Kambe's coupling scheme for a Heisenberg magnet on a graph of seven sites and 15 bonds

Site i has spin sᵢ and spin vector Sᵢ (ħ = 1). Find the lowest eigenvalue E₀, and the fields h at which the magnetization jumps when −hΣᵢ Sᵢᶻ is added, for
  (a) H = S₁·S₃ + S₁·S₄ + S₁·S₆ + S₁·S₇ + S₂·S₃ + S₂·S₄ + S₂·S₆ + S₂·S₇ + S₃·S₆ + S₃·S₇ + S₄·S₆ + S₄·S₇ + S₅·S₆ + S₅·S₇ − S₆·S₇, with all spins 1
  (b) H = 3S₁·S₃ + 3S₁·S₄ + 2S₁·S₆ + 2S₁·S₇ + 3S₂·S₃ + 3S₂·S₄ + 2S₂·S₆ + 2S₂·S₇ + 2S₃·S₆ + 2S₃·S₇ + 2S₄·S₆ + 2S₄·S₇ + 2S₅·S₆ + 2S₅·S₇ + 5S₆·S₇, with all spins 1/2
  (c) H = 2S₁·S₃ + 2S₁·S₄ + S₁·S₆ + S₁·S₇ + 2S₂·S₃ + 2S₂·S₄ + S₂·S₆ + S₂·S₇ + S₃·S₆ + S₃·S₇ + S₄·S₆ + S₄·S₇ + S₅·S₆ + S₅·S₇ + 3S₆·S₇, with all spins 1/2
  (d) H = 6S₁·S₃ + 6S₁·S₄ + 2S₁·S₆ + 2S₁·S₇ + 6S₂·S₃ + 6S₂·S₄ + 2S₂·S₆ + 2S₂·S₇ + 2S₃·S₆ + 2S₃·S₇ + 2S₄·S₆ + 2S₄·S₇ + 2S₅·S₆ + 2S₅·S₇ + S₆·S₇, with all spins 1/2

(a) Let A = S₁ + S₂, B = S₃ + S₄, C = A + B, D = C + S₅, F = S₆ + S₇, S = D + F. Then
  H = A·B − S₆·S₇ + D·F = −(1/2)A² − (1/2)B² + (1/2)C² − (1/2)D² − F² + (1/2)S² + 2.
These squares commute, a group of spin p has the square p(p + 1), and only the triangle rule ties their spins. For each spin of each group, keep the least sum of the terms within it, with the spins of its two parts that reach it:
  For A, spin 0 gives 0; 1 gives −1; 2 gives −3
  For B, spin 0 gives 0; 1 gives −1; 2 gives −3
  For C, spin 0 from (2, 2) gives −3 − 3 = −6; 1 from (2, 2) gives −3 − 3 + 1 = −5; 2 from (2, 2) gives −3 − 3 + 3 = −3; 3 from (2, 2) gives −3 − 3 + 6 = 0; 4 from (2, 2) gives −3 − 3 + 10 = 4
  For D, spin 0 from (1, 1) gives −5; 1 from (0, 1) gives −6 − 1 = −7; 2 from (1, 1) gives −5 − 3 = −8; 3 from (2, 1) gives −3 − 6 = −9; 4 from (3, 1) gives −10; 5 from (4, 1) gives 4 − 15 = −11
  For F, spin 0 gives 0; 1 gives −2; 2 gives −6
  For S, spin 0 from (2, 2) gives −8 − 6 = −14; 1 from (3, 2) gives −9 − 6 + 1 = −14; 2 from (4, 2) gives −10 − 6 + 3 = −13; 3 from (5, 2) gives −11 − 6 + 6 = −11; 4 from (5, 2) gives −11 − 6 + 10 = −7; 5 from (5, 2) gives −11 − 6 + 15 = −2; 6 from (5, 2) gives −11 − 6 + 21 = 4; 7 from (5, 2) gives −11 − 6 + 28 = 11

So E₀ = −14 + 2 = −12, at total spin 0 or 1. Minimizing each square separately would give −25, 108% too low. The slopes of the lower convex hull of the last line are the fields: the magnetization jumps to 2 at h = 1, to 3 at h = 2, to 4 at h = 4, to 5 at h = 5, to 6 at h = 6 and to 7 at h = 7.

(b) With the same groups,
  H = 3A·B + 5S₆·S₇ + 2D·F = −(3/2)A² − (3/2)B² + (3/2)C² − D² + (3/2)F² + S² − 15/4.
The least partial sums are
  For A, spin 0 gives 0; 1 gives −3
  For B, spin 0 gives 0; 1 gives −3
  For C, spin 0 from (1, 1) gives −3 − 3 = −6; 1 from (1, 1) gives −3 − 3 + 3 = −3; 2 from (1, 1) gives −3 − 3 + 9 = 3
  For D, spin 1/2 from (0, 1/2) gives −6 − 3/4 = −27/4; 3/2 from (1, 1/2) gives −3 − 15/4 = −27/4; 5/2 from (2, 1/2) gives 3 − 35/4 = −23/4
  For F, spin 0 gives 0; 1 gives 3
  For S, spin 1/2 from (1/2, 0) gives −27/4 + 3/4 = −6; 3/2 from (3/2, 0) gives −27/4 + 15/4 = −3; 5/2 from (5/2, 0) gives −23/4 + 35/4 = 3; 7/2 from (5/2, 1) gives −23/4 + 3 + 63/4 = 13

So E₀ = −6 − 15/4 = −39/4, at total spin 1/2. Minimizing each square separately would give −71/4, 82% too low. The magnetization jumps to 3/2 at h = 3, to 5/2 at h = 6 and to 7/2 at h = 10.

(c) With the same groups,
  H = 2A·B + 3S₆·S₇ + D·F = −A² − B² + C² − (1/2)D² + F² + (1/2)S² − 9/4.
The least partial sums are
  For A, spin 0 gives 0; 1 gives −2
  For B, spin 0 gives 0; 1 gives −2
  For C, spin 0 from (1, 1) gives −2 − 2 = −4; 1 from (1, 1) gives −2 − 2 + 2 = −2; 2 from (1, 1) gives −2 − 2 + 6 = 2
  For D, spin 1/2 from (0, 1/2) gives −4 − 3/8 = −35/8; 3/2 from (1, 1/2) gives −2 − 15/8 = −31/8; 5/2 from (2, 1/2) gives 2 − 35/8 = −19/8
  For F, spin 0 gives 0; 1 gives 2
  For S, spin 1/2 from (1/2, 0) gives −35/8 + 3/8 = −4; 3/2 from (3/2, 0) gives −31/8 + 15/8 = −2; 5/2 from (5/2, 0) gives −19/8 + 35/8 = 2; 7/2 from (5/2, 1) gives −19/8 + 2 + 63/8 = 15/2

So E₀ = −4 − 9/4 = −25/4, at total spin 1/2. Minimizing each square separately would give −41/4, 64% too low. The magnetization jumps to 3/2 at h = 2, to 5/2 at h = 4 and to 7/2 at h = 11/2.

(d) With the same groups,
  H = 6A·B + S₆·S₇ + 2D·F = −3A² − 3B² + 3C² − D² − (1/2)F² + S² − 3/4.
The least partial sums are
  For A, spin 0 gives 0; 1 gives −6
  For B, spin 0 gives 0; 1 gives −6
  For C, spin 0 from (1, 1) gives −6 − 6 = −12; 1 from (1, 1) gives −6 − 6 + 6 = −6; 2 from (1, 1) gives −6 − 6 + 18 = 6
  For D, spin 1/2 from (0, 1/2) gives −12 − 3/4 = −51/4; 3/2 from (1, 1/2) gives −6 − 15/4 = −39/4; 5/2 from (2, 1/2) gives 6 − 35/4 = −11/4
  For F, spin 0 gives 0; 1 gives −1
  For S, spin 1/2 from (1/2, 1) gives −51/4 − 1 + 3/4 = −13; 3/2 from (1/2, 1) gives −51/4 − 1 + 15/4 = −10; 5/2 from (3/2, 1) gives −39/4 − 1 + 35/4 = −2; 7/2 from (5/2, 1) gives −11/4 − 1 + 63/4 = 12

So E₀ = −13 − 3/4 = −55/4, at total spin 1/2. Minimizing each square separately would give −87/4, 58% too low. The magnetization jumps to 3/2 at h = 3, to 5/2 at h = 8 and to 7/2 at h = 14.